Rotating before bounding: the Majorana–Hubbard model on a graph of six sites and six bonds

The γᵢ are Hermitian, with γᵢγⱼ + γⱼγᵢ = 2δᵢⱼ, and act on 8 states, of both fermion parities. A string is a Hermitian product such as iγ₁γ₂, and squares to 1. Enclose the lowest eigenvalue E₀ of
  (a) H = 2iγ₁γ₂ + iγ₂γ₃ − iγ₃γ₄ − iγ₃γ₅ + 2iγ₄γ₆ + 2iγ₅γ₆ − 2γ₃γ₄γ₅γ₆
  (b) H = −2iγ₁γ₂ − 2iγ₂γ₃ − 2iγ₃γ₄ − 2iγ₃γ₅ − 2iγ₄γ₆ − 2iγ₅γ₆ + 3γ₃γ₄γ₅γ₆
  (c) H = iγ₁γ₂ − 2iγ₂γ₃ + 3iγ₃γ₄ − 2iγ₃γ₅ + 3iγ₄γ₆ − 2iγ₅γ₆ − γ₃γ₄γ₅γ₆

Bounds, including intermediate ones, are rounded outwards (lower ones down, upper ones up). Percentages come from the rounded numbers as printed.

(a) A sum Σ aP of mutually anticommuting strings squares to Σ a², so it is at least −√(Σ a²). Splitting the terms into such groups,
  iγ₂γ₃ − 2γ₃γ₄γ₅γ₆ ≥ −√(1 + 4) = −√5
  −iγ₃γ₄ − iγ₃γ₅ ≥ −√(1 + 1) = −√2
  2iγ₄γ₆ + 2iγ₅γ₆ ≥ −√(4 + 4) = −2√2
  2iγ₁γ₂ ≥ −2
and E₀ ≥ −2 − 3√2 − √5 ≥ −8.4788.

A unitary U = exp(iθG/2) keeps the spectrum but changes this bound, so G and θ can be chosen to improve it. A string P that anticommutes with G becomes U†PU = cP + i·sPG, where c = cos θ and s = sin θ. G = iγ₄γ₅ with c = 0.6, s = −0.8 sends
  −iγ₃γ₄ → −(3i/5)γ₃γ₄ − (4i/5)γ₃γ₅, −iγ₃γ₅ → −(3i/5)γ₃γ₅ + (4i/5)γ₃γ₄, 2iγ₄γ₆ → (6i/5)γ₄γ₆ + (8i/5)γ₅γ₆, 2iγ₅γ₆ → (6i/5)γ₅γ₆ − (8i/5)γ₄γ₆
and gives H′ = 2iγ₁γ₂ + iγ₂γ₃ + (i/5)γ₃γ₄ − (7i/5)γ₃γ₅ − (2i/5)γ₄γ₆ + (14i/5)γ₅γ₆ − 2γ₃γ₄γ₅γ₆.

Grouping again,
  2iγ₁γ₂ ≥ −2
  iγ₂γ₃ − 2γ₃γ₄γ₅γ₆ ≥ −2.237
  (i/5)γ₃γ₄ − (2i/5)γ₄γ₆ ≥ −0.448
  −(7i/5)γ₃γ₅ + (14i/5)γ₅γ₆ ≥ −3.131
so E₀ ≥ −7.816.

For an upper bound, use the original H and start from the state with iγ₁γ₂ = iγ₅γ₆ = −1, iγ₃γ₄ = 1. Apply U in turn for
  G = iγ₃γ₆, c₁ = 24/25, s₁ = 7/25
  G = iγ₁γ₃, c₂ = 40/41, s₂ = −9/41
Only products of the fixed strings have nonzero means in the starting state, so ⟨iγ₁γ₂⟩ = −c₂ = −40/41, ⟨iγ₂γ₃⟩ = s₂ = −9/41, ⟨iγ₃γ₄⟩ = c₁c₂ = 192/205, ⟨iγ₃γ₅⟩ = −s₁c₂ = −56/205, ⟨iγ₄γ₆⟩ = −s₁ = −7/25, ⟨iγ₅γ₆⟩ = −c₁ = −24/25, ⟨γ₃γ₄γ₅γ₆⟩ = c₂ = 40/41. This gives ⟨H⟩ = 2·(−40/41) − 9/41 − 192/205 + 56/205 + 2·(−7/25) + 2·(−24/25) − 2·(40/41) = −7447/1025 ≤ −7.2653.

Hence −7.816 ≤ E₀ ≤ −7.2653, a gap of 7.6% of the trial energy's depth below the spectrum's mean (at 0). Numerically (uncertified) E₀ ≈ −7.2748, so the lower bound has 98% of the slack.

(b) Grouping the terms,
  −2iγ₂γ₃ + 3γ₃γ₄γ₅γ₆ ≥ −√(4 + 9) = −√13
  −2iγ₃γ₄ − 2iγ₃γ₅ ≥ −√(4 + 4) = −2√2
  −2iγ₄γ₆ − 2iγ₅γ₆ ≥ −√(4 + 4) = −2√2
  −2iγ₁γ₂ ≥ −2
and E₀ ≥ −2 − 4√2 − √13 ≥ −11.2625.

G = iγ₄γ₅ with c = 0.6, s = −0.8 sends
  −2iγ₃γ₄ → −(6i/5)γ₃γ₄ − (8i/5)γ₃γ₅, −2iγ₃γ₅ → −(6i/5)γ₃γ₅ + (8i/5)γ₃γ₄, −2iγ₄γ₆ → −(6i/5)γ₄γ₆ − (8i/5)γ₅γ₆, −2iγ₅γ₆ → −(6i/5)γ₅γ₆ + (8i/5)γ₄γ₆
and gives H′ = −2iγ₁γ₂ − 2iγ₂γ₃ + (2i/5)γ₃γ₄ − (14i/5)γ₃γ₅ + (2i/5)γ₄γ₆ − (14i/5)γ₅γ₆ + 3γ₃γ₄γ₅γ₆.
G = iγ₁γ₃ with c = 0.96, s = 0.28 sends
  −2iγ₁γ₂ → −(48i/25)γ₁γ₂ − (14i/25)γ₂γ₃, −2iγ₂γ₃ → −(48i/25)γ₂γ₃ + (14i/25)γ₁γ₂, (2i/5)γ₃γ₄ → (48i/125)γ₃γ₄ + (14i/125)γ₁γ₄, −(14i/5)γ₃γ₅ → −(336i/125)γ₃γ₅ − (98i/125)γ₁γ₅, 3γ₃γ₄γ₅γ₆ → 2.88γ₃γ₄γ₅γ₆ + 0.84γ₁γ₄γ₅γ₆
and gives H″ = −(34i/25)γ₁γ₂ − (62i/25)γ₂γ₃ + (48i/125)γ₃γ₄ + (14i/125)γ₁γ₄ − (336i/125)γ₃γ₅ − (98i/125)γ₁γ₅ + (2i/5)γ₄γ₆ − (14i/5)γ₅γ₆ + 2.88γ₃γ₄γ₅γ₆ + 0.84γ₁γ₄γ₅γ₆.

Grouping again,
  −(34i/25)γ₁γ₂ + 0.84γ₁γ₄γ₅γ₆ ≥ −1.599
  −(62i/25)γ₂γ₃ + 2.88γ₃γ₄γ₅γ₆ ≥ −3.801
  (14i/125)γ₁γ₄ + (48i/125)γ₃γ₄ + (2i/5)γ₄γ₆ ≥ −0.566
  −(98i/125)γ₁γ₅ − (336i/125)γ₃γ₅ − (14i/5)γ₅γ₆ ≥ −3.96
so E₀ ≥ −9.926.

For an upper bound, use the original H and start from the state with iγ₁γ₂ = iγ₃γ₄ = iγ₅γ₆ = 1. Apply U for
  G = iγ₂γ₄, c₁ = 24/25, s₁ = 7/25
Then ⟨iγ₁γ₂⟩ = ⟨iγ₃γ₄⟩ = c₁ = 24/25, ⟨iγ₂γ₃⟩ = s₁ = 7/25, ⟨iγ₃γ₅⟩ = ⟨iγ₄γ₆⟩ = 0, ⟨iγ₅γ₆⟩ = 1, ⟨γ₃γ₄γ₅γ₆⟩ = −c₁ = −24/25. This gives ⟨H⟩ = −2·(24/25) − 2·(7/25) − 2·(24/25) − 2 + 3·(−24/25) = −9.28.

Hence −9.926 ≤ E₀ ≤ −9.28, a gap of 7.0% of the trial energy's depth below the spectrum's mean (at 0). Numerically E₀ ≈ −9.3043, so the lower bound has 96% of the slack.

(c) Grouping the terms,
  −2iγ₂γ₃ + 3iγ₃γ₄ − 2iγ₃γ₅ ≥ −√(4 + 9 + 4) = −√17
  3iγ₄γ₆ − 2iγ₅γ₆ ≥ −√(9 + 4) = −√13
  iγ₁γ₂ − γ₃γ₄γ₅γ₆ ≥ −2 (term by term)
and E₀ ≥ −2 − √13 − √17 ≥ −9.7287.

G = iγ₃γ₆ with c = 0.6, s = 0.8 sends
  −2iγ₂γ₃ → −(6i/5)γ₂γ₃ + (8i/5)γ₂γ₆, 3iγ₃γ₄ → (9i/5)γ₃γ₄ + (12i/5)γ₄γ₆, −2iγ₃γ₅ → −(6i/5)γ₃γ₅ − (8i/5)γ₅γ₆, 3iγ₄γ₆ → (9i/5)γ₄γ₆ − (12i/5)γ₃γ₄, −2iγ₅γ₆ → −(6i/5)γ₅γ₆ + (8i/5)γ₃γ₅
and gives H′ = iγ₁γ₂ − (6i/5)γ₂γ₃ + (8i/5)γ₂γ₆ − (3i/5)γ₃γ₄ + (21i/5)γ₄γ₆ + (2i/5)γ₃γ₅ − (14i/5)γ₅γ₆ − γ₃γ₄γ₅γ₆.
G = iγ₁γ₃ with c = 0.6, s = 0.8 sends
  iγ₁γ₂ → (3i/5)γ₁γ₂ + (4i/5)γ₂γ₃, −(6i/5)γ₂γ₃ → −(18i/25)γ₂γ₃ + (24i/25)γ₁γ₂, −(3i/5)γ₃γ₄ → −(9i/25)γ₃γ₄ − (12i/25)γ₁γ₄, (2i/5)γ₃γ₅ → (6i/25)γ₃γ₅ + (8i/25)γ₁γ₅, −γ₃γ₄γ₅γ₆ → −0.6γ₃γ₄γ₅γ₆ − 0.8γ₁γ₄γ₅γ₆
and gives H″ = (39i/25)γ₁γ₂ + (2i/25)γ₂γ₃ + (8i/5)γ₂γ₆ − (9i/25)γ₃γ₄ − (12i/25)γ₁γ₄ + (21i/5)γ₄γ₆ + (6i/25)γ₃γ₅ + (8i/25)γ₁γ₅ − (14i/5)γ₅γ₆ − 0.6γ₃γ₄γ₅γ₆ − 0.8γ₁γ₄γ₅γ₆.

Grouping again,
  (39i/25)γ₁γ₂ − 0.8γ₁γ₄γ₅γ₆ ≥ −1.754
  (2i/25)γ₂γ₃ − (9i/25)γ₃γ₄ + (6i/25)γ₃γ₅ ≥ −0.44
  −(12i/25)γ₁γ₄ + (8i/25)γ₁γ₅ − 0.6γ₃γ₄γ₅γ₆ ≥ −0.833
  (8i/5)γ₂γ₆ + (21i/5)γ₄γ₆ − (14i/5)γ₅γ₆ ≥ −5.296
so E₀ ≥ −8.323.

For an upper bound, use the original H and start from the state with iγ₁γ₂ = iγ₃γ₄ = −1, iγ₅γ₆ = 1. Apply U in turn for
  G = iγ₂γ₄, c₁ = 12/13, s₁ = −5/13
  G = iγ₄γ₅, c₂ = 40/41, s₂ = 9/41
Then ⟨iγ₁γ₂⟩ = −c₁ = −12/13, ⟨iγ₂γ₃⟩ = −s₁ = 5/13, ⟨iγ₃γ₄⟩ = −c₁c₂ = −480/533, ⟨iγ₃γ₅⟩ = −c₁s₂ = −108/533, ⟨iγ₄γ₆⟩ = −s₂ = −9/41, ⟨iγ₅γ₆⟩ = c₂ = 40/41, ⟨γ₃γ₄γ₅γ₆⟩ = c₁ = 12/13. This gives ⟨H⟩ = −12/13 − 2·(5/13) + 3·(−480/533) − 2·(−108/533) + 3·(−9/41) − 2·(40/41) − 12/13 = −4009/533 ≤ −7.5215.

Hence −8.323 ≤ E₀ ≤ −7.5215, a gap of 11% of the trial energy's depth below the spectrum's mean (at 0). Numerically E₀ ≈ −7.6798, so the lower bound has 80% of the slack.